A donor in an oblate valley

The masses along x, y and z are 1, 1 and 0.5. In effective atomic units H = ½p_x² + ½p_y² + p_z² − 1/r. Enclose E, the lowest level with L_z = m = 0 and odd parity under z → −z, in the 3D continuum.

Bounds are rounded outwards (lower ones down, upper ones up), and each ε up to which W ≥ 0 is proved is rounded down. Gaps and percentages come from the printed numbers.

Lowering every inverse mass to 1 leaves a Coulomb level with n = 2, so E ≥ −1/(2·1·2²) ≥ −0.12500. The kinetic energy contains ½(p_x² + p_y² + p_z²) and ½p_z². Each can take part of the charge, as a Coulomb problem in 3 and 1 dimensions with n ≥ 2 and 1. Shares in the ratio 4 : 1 give E ≥ −1/10 ≥ −0.10000. From above, the trial function r e^(−λr) with nℓ = 2p has ⟨H⟩ = 0.8λ² − 0.5λ, and λ = 0.31 gives E ≤ −0.07812.

To prove E ≥ ε, show that H − ε has no negative eigenvalue. For a share t of the kinetic energy, write H − ε = [t(p² + λ²)/2 − 1/r] + W. The bracket is diagonal in the Sturmians, which are Coulomb functions with the common exponent λ and ⟨1/r⟩ = 1. Its entries are tλn − 1, with n = radial nodes + ℓ + 1, so only the first few are negative. W is a sum of squares ‖Xψ‖². Projecting each Xψ on a few Sturmians can only lower it, and leaves a finite matrix (Bazley–Fox).

Take t = 1, λ = 0.41 and ε = −0.08406, so that W = 0.5p_z² + 0.00001. Drop the last term, which is positive. Let c₁ to c₉ be ψ's coefficients on (nℓ) = 2p, 3p, 4p, 4f, 5p, 5f, 6p, 6f, 6h. The bracket is nonnegative on all others, and on these it gives
  −0.18c₁² + 0.23c₂² + 0.64c₃² + 0.64c₄² + 1.05c₅² + 1.05c₆² + 1.46c₇² + 1.46c₈² + 1.46c₉².
Projected on n ≤ 5, the term in p_z² adds
  0.2440(c₁ + (12/25)c₂ − (2√10/125)c₃ − 0.6072c₄ − (√5/25)c₅ − (3√5/25)c₆ − (√35/125)c₇ − (9√10/250)c₈)²
  + 0.2952(c₂ + (7√10/40)c₃ + (√10/60)c₄ − (√5/12)c₅ − (√5/4)c₆ − (√35/60)c₇ − (3√10/40)c₈)²
  + 0.3229(c₃ + (2/21)c₄ + (√2/3)c₅ + (√2/21)c₆ − (√14/21)c₇ − (3/7)c₈)²
  + 0.3046(c₄ + (5√2/52)c₆ − (4/39)c₈ − (5√35/39)c₉)²
  + 0.2870(c₅ + (1/7)c₆ + (2√7/7)c₇ + (3√2/14)c₈)²
  + 0.1408(c₆ + (√2/3)c₈ + (2√70/75)c₉)²
  + 0.1025(c₇)²
  + 0.1025(c₈)²
  + 0.1025(c₉)².
The sum has the diagonal 0.0640, 0.581, 1.05, 1.04, 1.42, 1.31, 1.74, 1.70, 1.74. Eliminating c₉ down to c₁ gives the pivots 1.74, 1.70, 1.73, 1.31, 1.39, 1.00, 1.02, 0.524, 0.020. With no negative pivots, E ≥ −0.08406.

Now every square is projected on n ≤ N + 1 and ℓ ≤ max ℓ + 1. The upper bound is Rayleigh–Ritz's on n ≤ N, with its own λ, and both are checked in interval arithmetic.
N | max ℓ | functions | λ | t | lower | upper | gap/binding | seconds, given λ
2 | 1 | 1 | 0.4 | 0.99997 | −0.0819 | −0.0780 | 0.048 | 0.07
3 | 2 | 2 | 0.4 | 0.99997 | −0.08166 | −0.0781 | 0.044 | 0.07
4 | 3 | 4 | 0.5 | 0.64 | −0.08097 | −0.08065 | 0.0040 | 0.06
6 | 5 | 9 | 0.6 | 0.44 | −0.080838 | −0.080794 | 5.4e-4 | 0.06
8 | 7 | 16 | 0.6 | 0.44 | −0.0808150 | −0.0808085 | 8.0e-5 | 0.07
11 | 10 | 30 | 0.6 | 0.44 | −0.0808114 | −0.08080979 | 2.0e-5 | 0.09
15 | 11 | 54 | 0.8 | 0.25 | −0.08081011 | −0.080809960 | 1.9e-6 | 0.09
21 | 13 | 98 | 1 | 0.16 | −0.080809996 | −0.080809984 | 1.5e-7 | 0.1
The binding energy obeys 0.080809984 ≤ −E ≤ 0.080809996, and relative gaps use its lower end. The earlier lower bounds fall short of the best upper one by 55% (heaviest mass), 24% (split charge) and 4.0% (the worked projection).

At N = 11 and ε = −0.0808114, W = 0.28(p_x² + p_y²) + 0.78p_z² + 0.0016114. Without the term in p_x² + p_y², the bound is −0.105; without p_z², the bound is −0.20.

Keeping only the lowest angular momenta, at N = 11 and the same λ, with t searched afresh:
max ℓ | its weight in ψ at N = 21 (uncertified) | lower | upper
1 | 0.9730 | −0.0831 | −0.0781
3 | 0.0264 | −0.080869 | −0.080716
5 | 5.6e-4 | −0.0808127 | −0.0808072
7 | 1.1e-5 | −0.0808114 | −0.08080973

At N = 11 and λ = 0.6, a small t leaves more Sturmians with tλn < 1, and a large t makes W ≥ 0 fail sooner:
t | 1/(tλ) | W ≥ 0 is proved up to ε = | lower
0.04 | 41.7 | −0.00720 | none found
0.1 | 16.7 | −0.01800 | none found
0.2 | 8.33 | −0.03600 | −0.0808121
0.44 | 3.79 | −0.07920 | −0.0808114
0.71 | 2.35 | −0.12780 | −0.1279

The best Ritz function's moments (uncertified), with the first trial's in brackets, are ⟨1/r⟩ ≈ 0.162 (0.155), ⟨x² + y²⟩ ≈ 21.3 (31.2), ⟨z²⟩ ≈ 51.3 (46.8), ⟨p_x² + p_y²⟩ ≈ 0.0553 (0.0384) and ⟨p_z²⟩ ≈ 0.0532 (0.0577).

Other levels, bounded the same way:
sector | level | lower | upper | level − E ≥ | ≤
m = 0, even in z | 1 | −0.390903 | −0.390879 | −0.310094 | −0.310069
m = 1, even in z | 1 | −0.107280 | −0.107279 | −0.026471 | −0.026469
m = 1, odd in z | 1 | −0.040325 | −0.040323 | 0.040484 | 0.040487

The sector's lowest level of H + gp_z² is concave in g, and its slope is the mean ⟨p_z²⟩. So the chords between lower bounds at ±g and E ≤ −0.080809984 enclose that mean.
g | lower at g | lower at −g | mean ≥ | ≤
0.3 | −0.067806891 | −0.101656553 | 0.043 | 0.070
0.03 | −0.079250372 | −0.082443117 | 0.0519 | 0.0545
0.003 | −0.080650816 | −0.080969911 | 0.05305 | 0.05331